Gap of a frustration-free condensate with 3 modes

N bosons with annihilators a, b, c have the Hamiltonian H/N, where H = B₁†B₁ + B₂†B₂ + B₃†B₃ and
B₁ = a² − b²
B₂ = 2a² − bc
B₃ = 4a² − c²
Bound the least nonzero level Δ as N → ∞.

All bounds are rounded outwards (lower ones down, upper ones up). The percentage width comes from the printed bounds.

H is a sum of positive terms hᵢⱼ, one for each pair of particles. On monomials in the creation operators it acts by differentiation, and is an integer matrix. Two particles: H = [[42,−2,−2,−8], [−2,2,0,0], [−4,0,1,0], [−8,0,0,2]] on a²,b²,bc,c²; and H = 0 on any other pair. So a pair term has norm at most 43.814.

Upper bounds. A condensate φ on which every B vanishes has zero energy. Move one boson to an eigenvector of the weighted sum of ∇B∇Bᵀ/|φ|². That state is an eigenstate of H/N up to an error of order 1/√N, so each nonzero eigenvalue x is at least Δ. For example, by amplitudes a:b:c,
1:1:2 has [[84,−12,−36], [−12,8,2], [−36,2,17]]/6, x(6x² − 109x + 132) = 0, so Δ ≤ 1.30472.

Lower bounds. H² sums products of pair terms that coincide (≥ 0), share one particle (T) or are disjoint (R ≥ 0). If T + tR ≥ κH for n particles and some fixed t, averaging over the n-subsets of N particles gives T + tR(n − 3)/(N − 3) ≥ κH(N − 2)/(n − 2). For large N the left side is at most H², so Δ ≥ κ/(n − 2). For n = 3, κ is the least generalized eigenvalue away from the zero mode. On the classes of connected states on which H acts:
a³,ab²,abc,ac²: H = [[126,−2,−2,−8], [−6,2,0,0], [−12,0,1,0], [−24,0,0,2]], T = [[10584,−168,−168,−672], [−504,8,8,32], [−1008,16,16,64], [−2016,32,32,128]], κ²(κ − 84) = 0, κ = 0
a²b,a²c,b³,b²c,bc²,c³: H = [[42,0,−6,−4,−8,0], [0,42,0,−2,−4,−24], [−2,0,6,0,0,0], [−4,−2,0,4,0,0], [−8,−4,0,0,4,0], [0,−8,0,0,0,6]], T = [[16,40,−24,−12,−16,0], [40,136,0,−4,−12,−96], [−8,0,24,0,0,0], [−12,−4,0,10,0,0], [−16,−12,0,0,10,0], [0,−32,0,0,0,24]], (2κ − 5)(κ − 4)²(κ² − κ − 4) = 0, κ = (1 − √17)/2
That proves nothing.
For n = 4, t = 1, κ is the least generalized eigenvalue away from the zero mode. On the classes of connected states on which H acts:
the 9 states connected to a⁴: κ = 0.7404
a³b,a³c,ab³,ab²c,abc²,ac³: H = [[126,0,−6,−4,−8,0], [0,126,0,−2,−4,−24], [−6,0,6,0,0,0], [−12,−6,0,4,0,0], [−24,−12,0,0,4,0], [0,−24,0,0,0,6]], T + R = [[10632,120,−528,−348,−688,0], [120,10992,0,−172,−348,−2112], [−528,0,48,16,32,0], [−1044,−516,48,50,80,96], [−2064,−1044,96,80,170,192], [0,−2112,0,32,64,408]], 2κ⁵ − 359κ⁴ + 17453κ³ − 121596κ² + 281440κ − 201216 = 0, κ = 1.376
So Δ ≥ 0.370.

Lower bounds on Δ as n grows. Knabe's version uses only the n-particle gap ε and the pair term's norm, and the other columns are κ/(n − 2):
n | largest matrix | gap ε of H ≥ | Knabe (ε − 43.814)/(n − 2) | t = 0 | t = 1 | t = 100 | seconds
3 | 6 | 1.189 | none | fails (≈ −1.6) | fails (≈ −1.6) | fails (≈ −1.6) | 0.02
4 | 9 | 2.853 | none | fails (≈ −0.59) | 0.370 | 0.687 | 0.02
5 | 12 | 4.404 | none | fails (≈ −0.17) | 0.926 | 1.02 | 0.02
7 | 20 | 7.301 | none | 0.458 | 1.12 | 1.20 | 0.03
10 | 36 | 11.43 | none | 0.903 | 1.214 | 1.276 | 0.04
15 | 72 | 18.07 | none | 1.06 | 1.258 | 1.2998 | 0.06
25 | 182 | 31.14 | none | 1.12 | 1.280 | 1.30379 | 0.3

So 1.30379 ≤ Δ ≤ 1.30472, a width of 0.071% of the upper bound. A worst state (uncertified) at n = 25, t = 100 has mean composition 16:19:65%, against 17:17:67% (100% in all before rounding) for the best condensate above.